Which solvable potential comes closest to a Coulomb potential with an exponential well?

In the continuum in three dimensions, H = −½∇² + V(r) in atomic units, with V(r) = −1/r − 8e^(−0.25r). With n radial nodes, bound the levels (n = 0, ℓ = 0), (n = 0, ℓ = 2), (n = 1, ℓ = 1) and (n = 2, ℓ = 0) by pointwise comparison with solvable potentials. Errors, in brackets, are relative to the binding energy.

Bounds are rounded outwards (lower ones down, upper ones up). Errors and the gap come from the printed numbers.

Let U be V plus the centrifugal term. If U − W ≥ c everywhere, min–max puts each level above c plus W's level, and U − W ≤ c puts it below. Each c is proved in interval arithmetic, for rounded parameters. Only some of the forms tried are listed. On each side the last is the best, leaving aside any that barely improves on a simpler one. Errors are measured from the middle of the node count's interval.

For n = 0, ℓ = 0, U = −1/r − 8e^(−0.25r), and a validated node count gives −6.774 < E < −6.773.
- The Coulomb form, W = ½[s(s − 1)/r² − b/r], has the level ½[−b²/(2n + 2s)²]. With s = 1 and b = 3.29: W = −1.645/r and U − W ≥ −5.812, tightest at r ≈ 0.61. Adding ½[−(3.29/2)²] ≈ −1.353 gives E ≥ −7.17 (5.9%).
- The Pöschl–Teller form, W = ½[α²s(s − 1)/sinh²(αr) − α²b(b + 1) sech²(αr)], has the level ½[−α²(b − s − 2n)²] if b > s + 2n. With α = 1.5, s = 0.76 and b = 1.53: W = −0.2052/sinh²(1.5r) − 4.3547625 sech²(1.5r) and U − W ≥ −6.415, tightest at r ≈ 0.19 and 0.92. Adding ½[−(1.5·0.77)²] ≈ −0.667 gives E ≥ −7.09 (4.7%).
- From below, the search found no gain from moving s away from 1 in the Coulomb form.
- The oscillator form, W = ½[s(s − 1)/r² + b²r²], has the level ½[b(4n + 2s + 1)]. With s = 1 and b = 1.7: W = 1.445r² and U − W ≤ −8.665, tightest at r ≈ 0.94. Adding ½[1.7·3] ≈ 2.550 gives E ≤ −6.11 (9.8%).
- Pöschl–Teller, with α = 0.49, s = 1 and b = 8.2: W = −9.056572 sech²(0.49r) and U − W ≤ 0.007, tightest at r ≈ 0.86 and ∞. Adding ½[−(0.49·7.2)²] ≈ −6.223 gives E ≤ −6.21 (8.3%).
- The trigonometric Rosen–Morse form, W = ½[s(s − 1)α²/sin²(αr) − bα cot(αr)], has the level ½[−b²/(2n + 2s)² + α²(n + s)²] inside a wall at π/α. With α = 1.2, s = 1.1 and b = 3: W = 0.0792/sin²(1.2r) − 1.8 cot(1.2r) and U − W ≤ −6.602, tightest at r ≈ 0.26 and 1.2. Adding ½[1.32² − (3/2.2)²] ≈ −0.059 gives E ≤ −6.66 (1.7%).
- From above, the search found no gain from moving s away from 1 in the oscillator form.
The gap is 6.3%. This is how far the two best curves lie from U:
r | 0.18 | 0.4 | 0.76 | 1.2 | 1.8
probability inside r | 2% | 15% | 50% | 83% | 98%
Pöschl–Teller, below | 0.011 | 0.281 | 0.054 | 0.130 | 0.840
trigonometric Rosen–Morse, above | 0.122 | 0.051 | 0.063 | 0.002 | 0.372

For n = 0, ℓ = 2, U = −1/r − 8e^(−0.25r) + 3/r², and a validated node count gives −4.0391 < E < −4.0390.
- Coulomb, with s = 3 and b = 10.1: W = 3/r² − 5.05/r and U − W ≥ −2.852, tightest at r ≈ 1.8. Adding ½[−(10.1/6)²] ≈ −1.417 gives E ≥ −4.27 (5.7%).
- Pöschl–Teller, with α = 0.39, s = 2.63 and b = 7.04: W = 0.326018745/sinh²(0.39r) − 4.30455168 sech²(0.39r) and U − W ≥ −2.5772, tightest at r ≈ 1.2 and 2.4. Adding ½[−(0.39·4.41)²] ≈ −1.4790 gives E ≥ −4.057 (0.44%).
- Kratzer, with s = 5.95 and b = 36.9: W = 14.72625/r² − 18.45/r and U − W ≤ 0.979, tightest at r ≈ 1.7 and 11. Adding ½[−(36.9/11.9)²] ≈ −4.808 gives E ≤ −3.82 (5.4%).
- Pöschl–Teller, with α = 0.28, s = 3 and b = 13: W = 0.2352/sinh²(0.28r) − 7.1344 sech²(0.28r) and U − W ≤ 0.017, tightest at r ≈ 1.9. Adding ½[−(0.28·10)²] ≈ −3.920 gives E ≤ −3.90 (3.4%).
- Trigonometric Rosen–Morse, with α = 0.43, s = 3.72 and b = 11.8: W = 0.93544608/sin²(0.43r) − 2.537 cot(0.43r) and U − W ≤ −4.039, tightest at r ≈ 2.5. Adding ½[1.5996² − (11.8/7.44)²] ≈ 0.0216 gives E ≤ −4.017 (0.55%).

For n = 1, ℓ = 1, U = −1/r − 8e^(−0.25r) + 1/r², and a validated node count gives −3.5927 < E < −3.5926.
- Coulomb, with s = 2 and b = 10.1: W = 1/r² − 5.05/r and U − W ≥ −2.852, tightest at r ≈ 1.8. Adding ½[−(10.1/6)²] ≈ −1.417 gives E ≥ −4.27 (19%).
- Pöschl–Teller, with α = 0.41, s = 1.64 and b = 7.17: W = 0.08821888/sinh²(0.41r) − 4.923556545 sech²(0.41r) and U − W ≥ −2.6108, tightest at r ≈ 0.72 and 2.9. Adding ½[−(0.41·3.53)²] ≈ −1.0473 gives E ≥ −3.659 (1.8%).
- Oscillator, with s = 2 and b = 0.693: W = 1/r² + 0.2401245r² and U − W ≤ −6.182, tightest at r ≈ 2.5. Adding ½[0.693·9] ≈ 3.119 gives E ≤ −3.06 (15%).
- Pöschl–Teller, with α = 0.25, s = 2 and b = 14.2: W = 0.0625/sinh²(0.25r) − 6.745 sech²(0.25r) and U − W ≤ 0.013, tightest at r ≈ 2.4 and ∞. Adding ½[−(0.25·10.2)²] ≈ −3.251 gives E ≤ −3.23 (10%).
- Trigonometric Rosen–Morse, with α = 0.46, s = 2.66 and b = 9.71: W = 0.46717048/sin²(0.46r) − 2.2333 cot(0.46r) and U − W ≤ −4.0543, tightest at r ≈ 0.79 and 3.0. Adding ½[1.6836² − (9.71/7.32)²] ≈ 0.5374 gives E ≤ −3.516 (2.1%).

For n = 2, ℓ = 0, U = −1/r − 8e^(−0.25r), and a validated node count gives −3.198 < E < −3.197.
- Coulomb, with s = 1 and b = 10.1: W = −5.05/r and U − W ≥ −2.852, tightest at r ≈ 1.8. Adding ½[−(10.1/6)²] ≈ −1.417 gives E ≥ −4.27 (34%).
- Pöschl–Teller, with α = 0.52, s = 0.66 and b = 6.67: W = −0.03033888/sinh²(0.52r) − 6.91668328 sech²(0.52r) and U − W ≥ −2.987, tightest at r ≈ 0.21 and 3.0. Adding ½[−(0.52·2.01)²] ≈ −0.546 gives E ≥ −3.54 (11%).
- Oscillator, with s = 1 and b = 0.571: W = 0.1630205r² and U − W ≤ −5.574, tightest at r ≈ 3.1. Adding ½[0.571·11] ≈ 3.141 gives E ≤ −2.43 (24%).
- Pöschl–Teller, with α = 0.23, s = 1 and b = 15.1: W = −6.4302595 sech²(0.23r) and U − W ≤ 0.03, tightest at r ≈ 2.8 and ∞. Adding ½[−(0.23·10.1)²] ≈ −2.698 gives E ≤ −2.66 (17%).
- Trigonometric Rosen–Morse, with α = 0.5, s = 1.58 and b = 6.96: W = 0.11455/sin²(0.5r) − 1.74 cot(0.5r) and U − W ≤ −4.054, tightest at r ≈ 0.41 and 3.5. Adding ½[1.79² − (6.96/7.16)²] ≈ 1.130 gives E ≤ −2.92 (8.7%).

By these comparisons, the step from (n = 0, ℓ = 2) up to (n = 1, ℓ = 1) is between 0.35 and 0.55, which proves their order.